Quantum Max Cut on a 4-regular graph with 6 vertices and 12 edges, with weights

On 6 qubits, hᵢⱼ = (1 − SWAPᵢⱼ)/2 projects on a singlet. Bound the top eigenvalue λ of Σ w hᵢⱼ over the 12 edges:
w = 2 on 1–3, 2–3, 3–4, 3–5
w = 1 on 1–2, 1–4, 1–6, 2–5, 2–6, 4–5, 4–6, 5–6

Bounds are rounded outwards (lower ones down, upper ones up). Percentages come from the printed bounds, and the share of λ that the matching achieves is rounded down.

Any state's score bounds λ from below. A maximum cut, {1,2,4,5} | {3,6}, misses 1–2, 1–4, 2–5, 4–5, and scores 12/2 as a product state. Singlets on the matching 1–2, 3–5, 4–6 leave 1/4 on the other edges, and score 4 + 12/4 = 7.

From above, a star of d edges has Σh ≤ (d+1)/2, so the positive parts of 2⟨h⟩ − 1 form a fractional matching. Its dual, yᵢ + yⱼ ≥ w with y = 3/2 on {3} and 1/2 on {1,2,4,5,6}, gives λ ≤ (16 + 4)/2 = 10.

Squares of Hermitian operators are nonnegative, and expand by h² = h and {hᵢⱼ, hᵢₖ} = (hᵢⱼ + hᵢₖ − hⱼₖ)/2.
  (2 − (h₁₃ + h₂₃ + h₃₄ + h₃₅))² = 4 − 1.5(h₁₃ + h₂₃ + h₃₄ + h₃₅) − 0.5(h₁₂ + h₁₄ + h₁₅ + h₂₄ + h₂₅ + h₄₅), weight 4
  (2 − (h₁₆ + h₂₆ + h₄₆ + h₅₆))² = 4 − 1.5(h₁₆ + h₂₆ + h₄₆ + h₅₆) − 0.5(h₁₂ + h₁₄ + h₁₅ + h₂₄ + h₂₅ + h₄₅), weight 2
The weighted sum is ≥ 0, with constant 4×4 + 2×4 = 24. Dropping non-edges, each coefficient of −h should reach 3w:
  1–2, 1–4, 2–5, 4–5: 4×0.5 + 2×0.5 = 3
  1–3, 2–3, 3–4, 3–5: 4×1.5 = 6
  1–6, 2–6, 4–6, 5–6: 2×1.5 = 3
So λ ≤ 24/3 = 8.

An eigenstate of total spin 0 attains this, so λ = 8 exactly, and the stars are 25% off. At level k of a hierarchy, a semidefinite program finds the best sum of squares of degree-k polynomials in Paulis or swaps:
  Pauli level 1 (5 moments): λ ≤ 10.3751, 30% off
  swap level 1 (15 moments): λ ≤ 8.00001, <0.001% off

Total spin 3 scores 0. For each lower total spin S, the top eigenvalue, and its bound from swap level 1 with ⟨hS²⟩ = S(S+1)⟨h⟩ imposed:
  S = 2, irrep [5,1], dimension 6 − 1 = 5: x/2 ≈ 5.186, where x² − 15x + 48 = 0; bound 5.187
  S = 1, irrep [4,2], dimension 15 − 6 = 9: 7.5; bound 7.501
  S = 0, irrep [3,3], dimension 20 − 15 = 5: 8; bound 8.001
Only S = 0 has a bound reaching λ.

By the printed squares alone, the matching achieves 7/8 ≥ 87.5% of λ.